A one-dimensional complex A₃BC with contact forces

The real line holds three bosons A of mass 1 and charge −1, one particle B of mass 9 and charge −1 and one particle C of mass 1 and charge 4. H = Σpᵢ²/2mᵢ + Σgᵢⱼδ(xᵢ − xⱼ) over ten pairs (ħ = 1), with the charges' products g(AA) = 1, g(AB) = 1, g(AC) = −4 and g(BC) = −4. Is A₃BC stable, and where is the bottom E of its spectrum?

Decimal bounds are rounded outwards (lower ones down, upper ones up). Percentages come from the printed bounds.

A pair of reduced mass μ has the cusp exp(−κ|x|), with κ = −μg: κ(AA) = −1 × 1/2 = −1/2, κ(AB) = −1 × 9/10 = −9/10, κ(AC) = 4 × 1/2 = 2 and κ(BC) = 4 × 9/10 = 18/5. So AC is bound at −½ × 2 × 4 = −4 and BC is bound at −½ × 18/5 × 4 = −36/5.

Hall–Post: the internal kinetic energy is the sum of the pairs' relative ones with weights (mᵢ + mⱼ)/13, and each weight divides that pair's energy. Dropping the AA and AB repulsion leaves E ≥ −3 × 4/(2/13) − (36/5)/(10/13) = −2184/25 = −87.3600.

Barta: E is at least the least Hψ/ψ of any positive ψ. The product ψ of the ten cusps cancels every δ, and decays in each gap at the rate a = Σκ of the pairs spanning it. With vᵢ = −∂ᵢ ln ψ/mᵢ, the ten orderings up to reflection have
ordering | a | v | Hψ/ψ = −Σ½mv² | probability, rounded to sum to 1
AAABC | 1/10, 6/5, 33/10, 48/5 | −1/10, −11/10, −21/10, −7/10, 48/5 | −511/10 | 0.0046
AAACB | 1/10, 6/5, 33/10, 9/10 | −1/10, −11/10, −21/10, 12/5, 1/10 | −287/50 | 0.0484
AABAC | 1/10, 6/5, 57/10, 48/5 | −1/10, −11/10, −1/2, −39/10, 48/5 | −2771/50 | 0.0026
AABCA | 1/10, 6/5, 57/10, 1/10 | −1/10, −11/10, −1/2, 28/5, 1/10 | −871/50 | 0.2523
AACAB | 1/10, 6/5, 14/5, 9/10 | −1/10, −11/10, −8/5, 19/10, 1/10 | −187/50 | 0.0571
AACBA | 1/10, 6/5, 14/5, 1/10 | −1/10, −11/10, −8/5, 3/10, 1/10 | −23/10 | 0.5136
ABAAC | 1/10, 14/5, 57/10, 48/5 | −1/10, −3/10, −29/10, −39/10, 48/5 | −583/10 | 0.0011
ABACA | 1/10, 14/5, 57/10, 1/10 | −1/10, −3/10, −29/10, 28/5, 1/10 | −203/10 | 0.1082
ACAAB | 1/10, 57/10, 14/5, 9/10 | −1/10, −28/5, 29/10, 19/10, 1/10 | −1087/50 | 0.0120
BAAAC | 9/10, 14/5, 57/10, 48/5 | −1/10, −19/10, −29/10, −39/10, 48/5 | −2987/50 | 0.0001
The least value, in BAAAC, proves E ≥ −2987/50 = −59.7400. The probabilities go as 1/Πa, and averaging with their unrounded values gives E ≤ −8.9750.

The v need not be a gradient. Squaring ∂ᵢ + mᵢvᵢ proves E ≥ −max Σ½mv² whenever the separation speeds of two neighbours, before and after their exchange, add up to at least −2g: −2 for AA, −2 for AB, 8 for AC and 8 for BC. The optimum rounds to this, with v reversed and negated in mirror images.
ordering | v | Σ½mv²
AAABC | −0.01, −0.72, −1.72, −0.36, 5.64 | 18.22645
AAACB | −1.81, −2.81, −3.81, −0.96, 1.04 | 18.17215
AABAC | 0, −0.06, −0.15, −3.51, 4.88 | 18.1703
AABCA | −0.8, −1.8, −0.56, 4.04, 3.65 | 18.17325
AACAB | −2.59, −3.59, −1.92, 3.23, 0.54 | 18.16995
AACBA | −2.73, −3.73, −2.57, 0.83, 1.52 | 18.2406
ABAAC | 0, −0.01, −1.92, −2.92, 4.92 | 18.21005
ABACA | −0.36, −0.31, −3.55, 3.29, 3.45 | 18.1618
ACAAB | −3.38, −3.15, 3.18, 2.18, 0.13 | 18.1819
BAAAC | 0, −0.69, −1.69, −2.69, 5.08 | 18.18735
In AABCA, for instance, AA has 2 × (−1) = −2, AB has 1.24 − 3.24 = −2 with ABACA, BC has 4.6 + 3.4 = 8 with AACBA and CA has −0.39 + 8.39 = 8 with AABAC. Hence E ≥ −18.2406.

For an upper bound, let the rate in a gap depend freely on the two groups that it separates: a = 1.6 for A–A₂BC, 4.3 for B–A₃C, 7.1 for C–A₃B, 3.4 for A₂–ABC, 5.3 for AB–A₂C, 6.3 for AC–A₂B and 5.2 for BC–A₃.
ordering | probability | v | Σ½mv² | contacts Σga
AAABC | 0.0586 | −1.6, −1.8, −1.8, −19/90, 7.1 | 29.93 | 1.6 + 3.4 + 5.2 − 28.4 = −18.2
AAACB | 0.0968 | −1.6, −1.8, −1.8, 0.9, 43/90 | 5.952 | 1.6 + 3.4 − 20.8 − 17.2 = −33
AABAC | 0.0484 | −1.6, −1.8, −29/90, −0.8, 7.1 | 28.89 | 1.6 + 3.4 + 6.3 − 28.4 = −17.1
AABCA | 0.2147 | −1.6, −1.8, −29/90, 4.7, 1.6 | 15.69 | 1.6 + 3.4 − 25.2 − 6.4 = −26.6
AACAB | 0.0949 | −1.6, −1.8, −1.9, 1, 43/90 | 6.232 | 1.6 − 13.6 − 21.2 + 4.3 = −28.9
AACBA | 0.2552 | −1.6, −1.8, −1.9, 37/90, 1.6 | 6.746 | 1.6 − 13.6 − 21.2 + 1.6 = −31.6
ABAAC | 0.0310 | −1.6, −37/90, −1, −0.8, 7.1 | 28.07 | 1.6 + 5.3 + 6.3 − 28.4 = −15.2
ABACA | 0.1377 | −1.6, −37/90, −1, 4.7, 1.6 | 14.87 | 1.6 + 5.3 − 25.2 − 6.4 = −24.7
ACAAB | 0.0512 | −1.6, −4.7, 1, 1, 43/90 | 14.35 | −6.4 − 25.2 + 5.3 + 4.3 = −22
BAAAC | 0.0115 | −43/90, −1, −1, −0.8, 7.1 | 27.55 | 4.3 + 5.3 + 6.3 − 28.4 = −12.5
The unrounded entries give E ≤ −13.3678, and sums of 3, 8 and 24 such functions, with identical particles told apart and then symmetrized, give −13.9650, −14.3767 and −14.5277 (2.9 s).

Against E ≤ −14.5277, relative gaps are 501% for Hall–Post, 311% for Barta and 25% for the unrounded v, whose bound is −18.1906 (20 ms). Dropping the AA repulsion lowers that to −20.355. Dropping the AB repulsion lowers that to −21.166.

The same bound on the fragments gives thresholds of at least −15.2507 for A + A₂BC, at least −11.6168 for A₂ + ABC, at least −10.9184 for B + A₃C, at least −7.6951 for AB + A₂C, −36/5 for BC + A₃, −4 for AC + A₂B and 0 for C + A₃B. The upper bound is not below the value for A + A₂BC, so stability is left open.